Relaxation rate of a facilitated spin chain with additive rates

In equilibrium the sites of an infinite chain independently hold 0 or 1, with probabilities 1/2 and 1/2. Site i is redrawn at a rate equal to the number of the sets {i + 1}, {i − 1, i + 2} and {i − 1, i + 3} that hold only 1's. Bound the generator's gap Δ.

All bounds are rounded outwards (lower ones down, upper ones up). The percentage width comes from the printed bounds, as does the percentage after “at least”, which is rounded down.

Minus the generator is H = Σhᵢ, where hᵢ = g(1 − average over site i), and the rate g depends on the context, which is written with a dot for that site. A site with 111 on its right is always mobile, so that string can spread to free any site, and only constants are invariant.

On 2 free sites (in parentheses) between fixed ones, the slowest blocks of H are
0(00,01,10,11)100: [[1,−1,0,0], [−1,2,0,−1], [0,0,1,−1], [0,−1,−1,2]]/2, characteristic polynomial x(x − 1)(2x² − 4x + 1), eigenvalues 0, (2 − √2)/2, 1, (2 + √2)/2
0(00,01,10,11)101 (and 2 more with this spectrum): [[1,−1,0,0], [−1,2,0,−1], [0,0,2,−2], [0,−1,−2,3]]/2, characteristic polynomial x(4x³ − 16x² + 17x − 4), eigenvalues 0, 0.329, 1.26, 2.41
0(00,01,10,11)111: [[1,−1,0,0], [−1,2,0,−1], [0,0,3,−3], [0,−1,−3,4]]/2, characteristic polynomial x(2x³ − 10x² + 12x − 3), eigenvalues 0, 0.340, 1.32, 3.34
0(01,10,11)001 (and 2 more with this spectrum): [[1,0,−1], [0,1,−1], [−1,−1,2]]/2, eigenvalues 0, 1/2, 3/2
0(01,10,11)011: [[1,0,−1], [0,2,−2], [−1,−2,3]]/2, characteristic polynomial x(2x² − 6x + 3), eigenvalues 0, (3 − √3)/2, (3 + √3)/2
1(00,01,10,11)011: [[1,0,−1,0], [0,2,0,−2], [−1,0,3,−2], [0,−2,−2,4]]/2, characteristic polynomial x(2x³ − 10x² + 13x − 4), eigenvalues 0, 0.449, 1.43, 3.12

On 3 free sites, the slowest blocks of H are
0(000,001,010,011,100,101,110,111)100: [[1,−1,0,0,0,0,0,0], [−1,2,0,−1,0,0,0,0], [0,0,2,−1,0,0,−1,0], [0,−1,−1,3,0,0,0,−1], [0,0,0,0,2,−1,−1,0], [0,0,0,0,−1,3,0,−2], [0,0,−1,0,−1,0,3,−1], [0,0,0,−1,0,−2,−1,4]]/2, characteristic polynomial x(x − 1)(x − 2)(16x⁵ − 112x⁴ + 272x³ − 280x² + 115x − 13), eigenvalues 0, 0.177, 0.651, 1, 1.26, …
0(000,001,010,011,100,101,110,111)101: [[1,−1,0,0,0,0,0,0], [−1,2,0,−1,0,0,0,0], [0,0,3,−2,0,0,−1,0], [0,−1,−2,4,0,0,0,−1], [0,0,0,0,2,−1,−1,0], [0,0,0,0,−1,3,0,−2], [0,0,−1,0,−1,0,4,−2], [0,0,0,−1,0,−2,−2,5]]/2, characteristic polynomial x(2x² − 8x + 7)(4x⁵ − 32x⁴ + 86x³ − 96x² + 42x − 5), eigenvalues 0, 0.186, 0.671, (4 − √2)/2, 1.35, …

Upper bounds. A test function Σₓe^(ikx)uₓ gives Δ ≤ f/S, its Dirichlet form over its variance, per site. Below, [w] is 1 where the string w occurs and 0 elsewhere. For u = [000000] at k = 0, f sums probability × rate × |change|² over one direction of each move that contributes: 00000(1→0)1 1/128 × 1/2 × 1. S is the Fourier sum of the covariances at all distances. The best few distinct bounds from each length of string, with k the best multiple of π/2 or π/3 for each u:
u | mean | covariance at distance 0, 1, … | k | S | f | Δ ≤
[0] | 1/2 | 1/4 | 0 | 1/4 | 1/4 | 1
[00] | 1/4 | 3/16, 1/16 | 0 | 5/16 | 1/8 | 2/5
[01] | 1/4 | 3/16, −1/16 | π | 5/16 | 3/8 | 6/5
[000] | 1/8 | 7/64, 3/64, 1/64 | 0 | 15/64 | 3/64 | 1/5
[100] | 1/8 | 7/64, −1/64, −1/64 | π/2 | 9/64 | 7/64 | 7/9
[0000] | 1/16 | 15/256, 7/256, 3/256, 1/256 | 0 | 37/256 | 1/64 | 4/37
[00000] | 1/32 | 31/1024, 15/1024, 7/1024, 3/1024, … | 0 | 83/1024 | 1/128 | 8/83
[000000] | 1/64 | 63/4096, 31/4096, 15/4096, 7/4096, … | 0 | 177/4096 | 1/256 | 16/177
Optimizing u on 2, 3, 7, 9 sites (2, 4, 64, 256 parameters, 0.6 s) gives Δ ≤ 0.382, 0.181, 0.0632, 0.0550 at k = 0.

Lower bounds. Let εₘ be the least nonzero level of m consecutive terms with the worst fixed boundary. Terms more than 3 apart commute, so their products are ≥ 0, and ‖h‖ ≤ 3. Squaring the block and adding its translates, as Knabe did, then gives Δ ≥ (mεₘ − 3² × 3)/(m − 3), which no length below makes positive. More flexibly, a semidefinite program makes Σᵢⱼhᵢhⱼ/(m − |i − j|) − γΣhᵢ/m + Y⊗1 − 1⊗Y ≥ 0 on the block, where Y acts on the excited states of m − 1 terms, within each class of strings that they connect. Over all translates Y cancels and only distant products are missing, so H² ≥ γH and Δ ≥ γ.
m | largest matrix | εₘ ≥ | that boundary | unknowns in Y | γ | seconds
4 | 16 | 0.1263 | 0…100 | 352 | fails (≈ −0.037) | 0.2
5 | 32 | 0.0990 | 0…100 | 1528 | 0.0266 | 2
6 | 64 | 0.0827 | 0…100 | 6360 | 0.0334 | 49
7 | 128 | 0.0722 | 0…100 | – | not run | 0.1
8 | 256 | 0.0650 | 0…100 | – | not run | 0.5

What mattered at m = 5. Each version of that inequality is limited by a worst block state (uncertified), whose products at distance 0, 1, … add up to about the best γ, in units of its energy. With Y = 0 it has 9, 19, 4, 30, 38% of its energy on successive terms, whereas Y forces equal shares.
version | % of its energy in the leading contexts | products by distance | γ
Y = 0 | 0·100: 38, 0·110: 30, 1·001: 25, 1·011: 2, the rest: 5 | 1.035, −0.594, 0.279, −1.156, 0.057 | none
no products beyond distance 3 | 0·111: 29, 0·110: 25, 0·101: 18, 0·100: 11, the rest: 17 | 1.073, −1.000, 0.095, −0.169 | none
full | 0·111: 34, 0·110: 27, 0·101: 19, 0·100: 11, the rest: 9 | 1.0663, −1.0880, 0.0658, −0.0227, 0.0052 | 0.0266

So 0.0334 ≤ Δ ≤ 0.0550, a width of 39% of the upper bound. The level ε₈ exceeds Δ by at least 18%.